Confinement by zero-point motion across flat valleys

A particle in four dimensions has H = −∇² + V with V = 18x²y² + 2x²u² + z²u²/2 (ħ²/2m = 1). E₀ is its lowest energy. V vanishes along every axis. Show that the spectrum is discrete all the same, and enclose E₀.

Bounds are rounded outwards (lower ones down, upper ones up), and the constant 1.018 is rounded down. Percentage gaps come from the rounded numbers as printed.

Split each term 2kx²y² of V into equal halves. One borrows a share s of y's kinetic energy, with −s∂²/∂y² + kx²y² ≥ √(sk)|x|, and the other borrows likewise from x. What is left separates, and −μ∂²/∂x² + g|x| ≥ 1.018(μg²)^(1/3) by the first zero of Ai′. That operator has a discrete spectrum, so H has too.

Let x lend 1/4, y lend 9/16, z lend 9/16 and u lend 1/4 to each term that contains it. Then
  x: μ = 1 − 2(1/4) = 1/2, g = √((9/16)·9) + √((1/4)·1) = 9/4 + 1/2 = 11/4, μg² = 121/32
  y: μ = 1 − (9/16) = 7/16, g = √((1/4)·9) = 3/2, μg² = 63/64
  z: μ = 1 − (9/16) = 7/16, g = √((1/4)·(1/4)) = 1/4, μg² = 7/256
  u: μ = 1 − 2(1/4) = 1/2, g = √((1/4)·1) + √((9/16)·(1/4)) = 1/2 + 3/8 = 7/8, μg² = 49/128
so E₀ ≥ 1.018[(121/32)^(1/3) + (63/64)^(1/3) + (7/256)^(1/3) + (49/128)^(1/3)] > 3.64.

Upper bound. Let ψ² be Gaussian with variances (α, β, δ, ε) and mean 0, so that its kinetic energy is 1/(4α) + 1/(4β) + 1/(4δ) + 1/(4ε). Here ⟨V⟩ = 18αβ + 2αε + δε/2. With α = 1/4, β = 1/4, δ = 1 and ε = 1/2, E₀ ≤ (1 + 1 + 1/4 + 1/2) + (9/8 + 1/4 + 1/4) = 35/8 < 4.38.

So 3.64 ≤ E₀ ≤ 4.38, a gap of 17% of the upper bound.